Lowest energy at 2 flux quanta per cell in an oblique lattice with plane group p2

A spinless charge in the infinite plane has H = (−i∇ − A)² + V, with

V = 0.1 C₁ − 0.05 C₂
C₁ = cos x
C₂ = cos(x + y)

The coordinates are the phases bᵢ·r of the cell's reciprocal basis, so ∇² = ∂x² + 0.5∂x∂y + 1.25∂y², with energies in units of ħ²b₁²/2m. Reciprocal vectors G = (h, j) have integer entries, and |G|² = h² + 0.5hj + 1.25j². Lengths are in units of 1/b₁. The field B = curl A is uniform, and B times the cell's area is 2π × 2. Bound the bottom E₀ of the spectrum.

Bounds are rounded outwards (lower ones down, upper ones up) unless marked ≈, and the factors exp(−X/2) and √(1 − exp(−X)) below are rounded up. Percentages come from the printed numbers.

The cell's area is 4π²/√1.1875, so B ≈ 0.3468702, and without V the Landau levels are (2n + 1)B. Term by term, V ≥ v = −(0.1×1 + 0.05×1) = −0.15. Hence E₀ ≥ B + v ≥ 0.1968. By the diamagnetic inequality, E₀ is also at least its value with no field, which plane waves put above −0.0055. To mix the two, let K = (−i∇ − A)² ≥ B and write H = 0.9K + (0.1K + V). The bracket is at least the bottom of −0.1∇² + V, which plane waves put above −0.0434. So E₀ ≥ 0.9B − 0.0434 ≥ 0.2687, better than either.

Let P project on the lowest Landau level. It turns a wave exp(iG·r) into exp(−X/2) times a unitary, with X = |G|²/2B. These are the waves of V and V²:

wave | G² | sum of coefficients' sizes ≤ | X | exp(−X/2) ≤
C₁ | 1 | 1 | 1.44 | 0.487
C₂ | 2.75 | 1 | 3.964 | 0.138
C₃ = cos y | 1.25 | 1 | 1.80 | 0.407
C₄ = cos 2x | 4 | 1 | 5.77 | 0.056
C₅ = cos(2x + y) | 6.25 | 1 | 9.01 | 0.012
C₆ = cos(2x + 2y) | 11 | 1 | 15.9 | 0.001

So ‖PVP‖ ≤ 0.1×0.487 + 0.05×0.138 = 0.0556. Each wave leaks out of the level with amplitude √(1 − exp(−X)), so the squared coupling to higher levels is at most (0.1×0.874 + 0.05×0.991)² ≤ 0.01876. It's also at most ‖PV²P‖, and
V² = 0.00625 − 0.005 C₃ + 0.005 C₄ − 0.005 C₅ + 0.00125 C₆
makes that at most 0.00625 + 0.005×0.407 + 0.005×0.056 + 0.005×0.012 + 0.00125×0.001 ≤ 0.00863. The two blocks of H are at least B − 0.0556 ≥ 0.29127 and 3B + v ≥ 0.89061. The 2×2 matrix with that diagonal and squared coupling 0.00863 gives E₀ ≥ 0.2772, the best so far. From above, the level's Gaussian state damps each wave by exp(−X). Centred at (1, 1)π, where C₁ ≈ −1.00 and C₂ ≈ 1.00, it gives E₀ ≤ 0.3223.

The unitaries for (1, 0) and (0, 1) commute up to exp(±2πi × 1/2), so they reduce to 2×2 clock and shift matrices, times phases exp(iθ₁) and exp(iθ₂). Now let P keep N levels. At each θ, Ritz's method gives an upper bound. Any E < (2N + 1)B + v is a lower one if no eigenvalue falls below it on subtracting [PV²P − (PVP)²]/[(2N + 1)B + v − E] (Schur). The best state's energy is stationary in θ, so a grid of half-spacing δ misses it by at most ½Σ|V(G)|(|h| + |j|)²δ² ≈ 0.150δ², an allowance that the lower bounds include.

N | (2N + 1)B + v | E₀ ≥ | E₀ ≤ | width/(B − E₀) | allowance for θ | time
1 | 0.89 | 0.2906 | 0.2978 | 14% | 0.00013 | 0.5 s
2 | 1.58 | 0.2945 | 0.2978 | 6.4% | 1.4×10⁻⁵ | 0.9 s
4 | 2.97 | 0.29527 | 0.29580 | 1.0% | 1.4×10⁻⁵ | 0.8 s
8 | 5.75 | 0.295356 | 0.295390 | 0.066% | 1.4×10⁻⁵ | 1.0 s
32 | 22.40 | 0.295357 | 0.295372 | 0.029% | 1.4×10⁻⁵ | 4.2 s

So 0.295357 ≤ E₀ ≤ 0.295372, and the lattice lowers the energy by between 0.051498 and 0.051514. The lowest level's upper bound alone finds 95% of the proved 0.051498. At other fields:

flux quanta | B | E₀ | B − E₀
0 | 0 | [−0.0055, −0.0054] | [0.0054, 0.0055]
1 | 0.17344 | [0.1442, 0.1444] | [0.0290, 0.0293]
2 | 0.3468702 | [0.295357, 0.295372] | [0.051498, 0.051514]
4 | 0.69374 | [0.6203, 0.6205] | [0.0732, 0.0735]